Delsarte–Yudin and Cohn–Woo three-point bounds for 13 axes on ℝP⁶ with the frame potential (1 − r²)⁴

N = 13 undirected axes in ℝ⁷ act as classical particles. Two at an angle θ have the distance r = sin θ. The energy E sums (1 − r²)⁴ over all 78 pairs, and E₀ is its minimum.

Bounds are rounded outwards (lower ones down, upper ones up). The percentages that pairs and triples leave or close come from the printed bounds.

With t = cos²θ, a pair has f(t) = t⁴. The zonal polynomials of ℝP⁶ are P₁ = (7t − 1)/6, P₂ = (33t² − 18t + 1)/16, P₃ = (143t³ − 143t² + 33t − 1)/32, P₄ = (4199t⁴ − 6188t³ + 2730t² − 364t + 7)/384, … By the addition theorem, each structure factor S_k = 1 + (2/13) Σ_pairs P_k(t) is a sum of squares. For h = Σ c_k P_k,
E = 84.5 c₀ − 6.5 h(1) + Σ_pairs (f − h) + 6.5 Σ_(k≥1) c_k S_k,
so E₀ ≥ 84.5 c₀ − 6.5 h(1) if h ≤ f and c₁, c₂, … ≥ 0.

Where should h touch f? The uniform moments are ⟨t^j⟩ = 1/7, 1/21, … If S₁ to S_m vanished, a particle's 12 partners would have Σ t^j = 13⟨t^j⟩ − 1 = 6/7, −8/21, … up to j = m. Rule m, the Gauss or Radau quadrature for these sums, puts w partners at each root t of a polynomial. As f's derivatives are nonnegative, its Hermite interpolant there is an h ≤ f. Each has c_k ≥ 0, and proves E₀ ≥ 6.5 Σ w f. The last column is the rule's own 1 + Σ w P_(m+1)(t), which no real configuration can make negative. All entries are calculated from the unrounded t and w.
m | polynomial | t (w) | f(t) | lower bound | S_(m+1)
1 | 14t − 1 | 1/14 (12) | 2.603×10⁻⁵ | 0.002030 | 0.91
At m = 2, the rule has a root outside (0, 1). Rule 1 has S₃ = 1.3, S₄ = 0.77, S₅ = 1.2, S₆ = 0.92, S₇ = 1.0, and nothing negative up to k = 12, so by duality those degrees add nothing.

The tangent at t = 0.07 is, to 8 decimals,
h = 0.00002401 + 0.001372(t − 0.07)
= −0.00007203 + 0.001372t
= 0.00012397 + 0.001176 P₁.
Here f − h = (t − 0.07)² f⁽²⁾(ξ)/2 ≥ 0, h(1) = 0.00129997 and E₀ ≥ 0.00202.

Rule 1 needs equiangular axes with Σ_z (x·z)(z·y) = (13/7) x·y. Among the 11 triangles on a pair, positive minus negative products of cosines would number (−1/7)/√t = −0.5345, so 5.233 would be positive, which isn't an integer. About one particle, each of its partners would see others at azimuthal cosines 0.211 (×5.233), −0.365 (×5.767), so (from the unrounded values) their structure factors on S⁵ would start 0, 0, 1.23, 0.83, 1.11, 1.34.

For three distinct particles x, y, z let u = x·y, v = x·z, p = y·z − uv and q = (1 − u²)(1 − v²). The zonal polynomials of the azimuths about x become Q₀ = 1, Q₁ = p, Q₂ = (6p² − q)/5, Q₃ = (8p³ − 3pq)/5, Q₄ = (80p⁴ − 48p²q + 3q²)/35, Q₅ = (24p⁵ − 20p³q + 3pq²)/7, … Averaged over triples, for i, j of the parity of k, M_k[i, j] = 11⟨u^i v^j Q_k⟩ + ⟨u^(i+j) (1 − u²)^k⟩ is positive semidefinite, by the same addition theorem, and the Gram determinant requires q ≥ p². A semidefinite program adds this up to total degree D, and interval arithmetic verifies its bound.
D | moments | nearest shells t (w) with w > 0.06, uncertified | lower bound | seconds
8 | 14 | 0.07 (12) | no gain | 0.3
12 | 33 | 0.07 (12) | no gain | 0.97
16 | 63 | 0.07 (12) | no gain | 2.6
20 | 107 | 0.07 (12) | no gain | 8.4

The best of 1000 numerical descents has, numerically, the same distances around every particle. Its pairs lie at t = 0.069 (×39), 0.081 (×39), where f = 2.296×10⁻⁵, 4.403×10⁻⁵ (at the unrounded t). Its verified energy gives 0.002030 ≤ E₀ ≤ 0.002613. Pairs alone leave 22% of the upper bound. Triples close 0% of that at D = 8, 0% at D = 12, 0% at D = 16 and 0% at D = 20, leaving 22%.